Frustration among nine commuting Pauli strings on four qubits

Each site has a spin ½ with Pauli matrices X, Y, Z, and a string is a product of these. Using the relations among its commuting terms, find the lowest eigenvalue E₀ of
  (a) H = 3Y₁Y₂ − 2Z₃Z₄ + 3Z₁X₂Z₃ − X₁Z₂Z₃ − Z₁X₂Z₄ − Y₁X₃Y₄ − 2Y₂Y₃X₄ − Z₁Z₂Y₃Y₄ + Z₁Z₂X₃X₄
  (b) H = −2Y₁Y₂ − X₃X₄ + 2Z₁X₂X₃ − X₁Z₂X₃ + Z₁X₂X₄ + 2X₁Z₂X₄ + Y₁Z₃Y₄ − 2Y₁Y₃Z₄ − 2Y₂Y₃Z₄
  (c) H = −Y₁X₂ − Z₃X₄ − X₁Y₂Z₃ + X₁Y₂X₄ + Y₁Y₃Y₄ + X₂X₃Z₄ − X₂Y₃Y₄ − Z₁Y₂X₃Y₄ − Z₁Y₂Y₃Z₄
  (d) H = −3Y₁Y₂ − 2X₃X₄ − 2X₁Z₂X₃ + 5Z₁X₂X₃ − 3Z₁X₂X₄ + 5X₁Z₂X₄ − 3Y₁Y₃Z₄ + 2Y₂Y₃Z₄ + 4Z₁Z₂Y₃Y₄

(a) Give each string the sign that H favours: g₁ = −Y₁Y₂, g₂ = Z₃Z₄, g₃ = −Z₁X₂Z₃, g₄ = X₁Z₂Z₃, g₅ = Z₁X₂Z₄, g₆ = Y₁X₃Y₄, g₇ = Y₂Y₃X₄, g₈ = Z₁Z₂Y₃Y₄, g₉ = −Z₁Z₂X₃X₄. With the projectors uₖ = (1 − gₖ)/2,
  H = −15 + 6u₁ + 4u₂ + 6u₃ + 2u₄ + 2u₅ + 2u₆ + 4u₇ + 2u₈ + 2u₉.

Where a product is −1, at least one factor is −1. Among the frustrated products are
  g₂g₃g₅ = (−Z₁X₂Z₄)(Z₁X₂Z₄) = −1, so u₂ + u₃ + u₅ ≥ 1
  g₄g₆g₈ = (−Z₁Z₂Y₃Y₄)(Z₁Z₂Y₃Y₄) = −1, so u₄ + u₆ + u₈ ≥ 1
With weights 2 and 2 they add up to 2u₂ + 2u₃ + 2u₄ + 2u₅ + 2u₆ + 2u₈ ≥ 4. No coefficient exceeds H's, so E₀ ≥ −15 + 4 = −11.

The strings g₁, g₂, g₃ and g₆ are independent, so some state has g₁ = g₂ = g₃ = 1, g₆ = −1. In it
  g₄ = g₁g₃ = 1
  g₅ = −g₂g₃ = −1
  g₇ = −g₁g₂g₆ = 1
  g₈ = −g₁g₃g₆ = 1
  g₉ = −g₁g₂g₃g₆ = 1
It pays for g₅ and g₆, and has energy −15 + 2 + 2 = −11. The bounds meet, so E₀ = −11.

(b) Let g₁ = Y₁Y₂, g₂ = X₃X₄, g₃ = −Z₁X₂X₃, g₄ = X₁Z₂X₃, g₅ = −Z₁X₂X₄, g₆ = −X₁Z₂X₄, g₇ = −Y₁Z₃Y₄, g₈ = Y₁Y₃Z₄, g₉ = Y₂Y₃Z₄. Then
  H = −14 + 4u₁ + 2u₂ + 4u₃ + 2u₄ + 2u₅ + 4u₆ + 2u₇ + 4u₈ + 4u₉.

Among the frustrated products are
  g₁g₃g₄ = (−X₁Z₂X₃)(X₁Z₂X₃) = −1, so u₁ + u₃ + u₄ ≥ 1
  g₂g₇g₈ = (−Y₁Y₃Z₄)(Y₁Y₃Z₄) = −1, so u₂ + u₇ + u₈ ≥ 1
With weights 2 and 2 they add up to 2u₁ + 2u₂ + 2u₃ + 2u₄ + 2u₇ + 2u₈ ≥ 4, so E₀ ≥ −14 + 4 = −10.

The strings g₁, g₂, g₃ and g₇ are independent, so some state has g₁ = g₂ = g₃ = 1, g₇ = −1. In it
  g₄ = −g₁g₃ = −1
  g₅ = g₂g₃ = 1
  g₆ = g₁g₂g₃ = 1
  g₈ = −g₂g₇ = 1
  g₉ = −g₁g₂g₇ = 1
It pays for g₄ and g₇, and has energy −14 + 2 + 2 = −10. The bounds meet, so E₀ = −10.

(c) Let g₁ = Y₁X₂, g₂ = Z₃X₄, g₃ = X₁Y₂Z₃, g₄ = −X₁Y₂X₄, g₅ = −Y₁Y₃Y₄, g₆ = −X₂X₃Z₄, g₇ = X₂Y₃Y₄, g₈ = Z₁Y₂X₃Y₄, g₉ = Z₁Y₂Y₃Z₄. Then
  H = −9 + 2u₁ + 2u₂ + 2u₃ + 2u₄ + 2u₅ + 2u₆ + 2u₇ + 2u₈ + 2u₉.

Among the frustrated products are
  g₂g₃g₄ = (X₁Y₂X₄)(−X₁Y₂X₄) = −1, so u₂ + u₃ + u₄ ≥ 1
  g₂g₆g₇ = (−X₂Y₃Y₄)(X₂Y₃Y₄) = −1, so u₂ + u₆ + u₇ ≥ 1
  g₃g₅g₈ = (−Z₁Y₂X₃Y₄)(Z₁Y₂X₃Y₄) = −1, so u₃ + u₅ + u₈ ≥ 1
  g₄g₅g₉ = (−Z₁Y₂Y₃Z₄)(Z₁Y₂Y₃Z₄) = −1, so u₄ + u₅ + u₉ ≥ 1
With weights 1, 1, 1 and 1 they add up to 2u₂ + 2u₃ + 2u₄ + 2u₅ + u₆ + u₇ + u₈ + u₉ ≥ 4, so E₀ ≥ −9 + 4 = −5.

The strings g₁, g₂, g₃ and g₅ are independent, so some state has g₁ = g₃ = 1, g₂ = g₅ = −1. In it
  g₄ = −g₂g₃ = 1
  g₆ = g₁g₂g₅ = 1
  g₇ = −g₁g₅ = 1
  g₈ = −g₃g₅ = 1
  g₉ = g₂g₃g₅ = 1
It pays for g₂ and g₅, and has energy −9 + 2 + 2 = −5. The bounds meet, so E₀ = −5.

(d) Let g₁ = Y₁Y₂, g₂ = X₃X₄, g₃ = X₁Z₂X₃, g₄ = −Z₁X₂X₃, g₅ = Z₁X₂X₄, g₆ = −X₁Z₂X₄, g₇ = Y₁Y₃Z₄, g₈ = −Y₂Y₃Z₄, g₉ = −Z₁Z₂Y₃Y₄. Then
  H = −29 + 6u₁ + 4u₂ + 4u₃ + 10u₄ + 6u₅ + 10u₆ + 6u₇ + 4u₈ + 8u₉.

Among the frustrated products are
  g₁g₃g₄ = (Z₁X₂X₃)(−Z₁X₂X₃) = −1, so u₁ + u₃ + u₄ ≥ 1
  g₁g₇g₈ = (Y₂Y₃Z₄)(−Y₂Y₃Z₄) = −1, so u₁ + u₇ + u₈ ≥ 1
  g₂g₃g₆ = (X₁Z₂X₄)(−X₁Z₂X₄) = −1, so u₂ + u₃ + u₆ ≥ 1
  g₂g₄g₅ = (−Z₁X₂X₄)(Z₁X₂X₄) = −1, so u₂ + u₄ + u₅ ≥ 1
With weights 2, 4, 2 and 2 they add up to 6u₁ + 4u₂ + 4u₃ + 4u₄ + 2u₅ + 2u₆ + 4u₇ + 4u₈ ≥ 10, so E₀ ≥ −29 + 10 = −19.

The strings g₁, g₂, g₃ and g₇ are independent, so some state has g₁ = g₂ = −1, g₃ = g₇ = 1. In it
  g₄ = −g₁g₃ = 1
  g₅ = g₁g₂g₃ = 1
  g₆ = −g₂g₃ = 1
  g₈ = −g₁g₇ = 1
  g₉ = −g₂g₃g₇ = 1
It pays for g₁ and g₂, and has energy −29 + 6 + 4 = −19. The bounds meet, so E₀ = −19.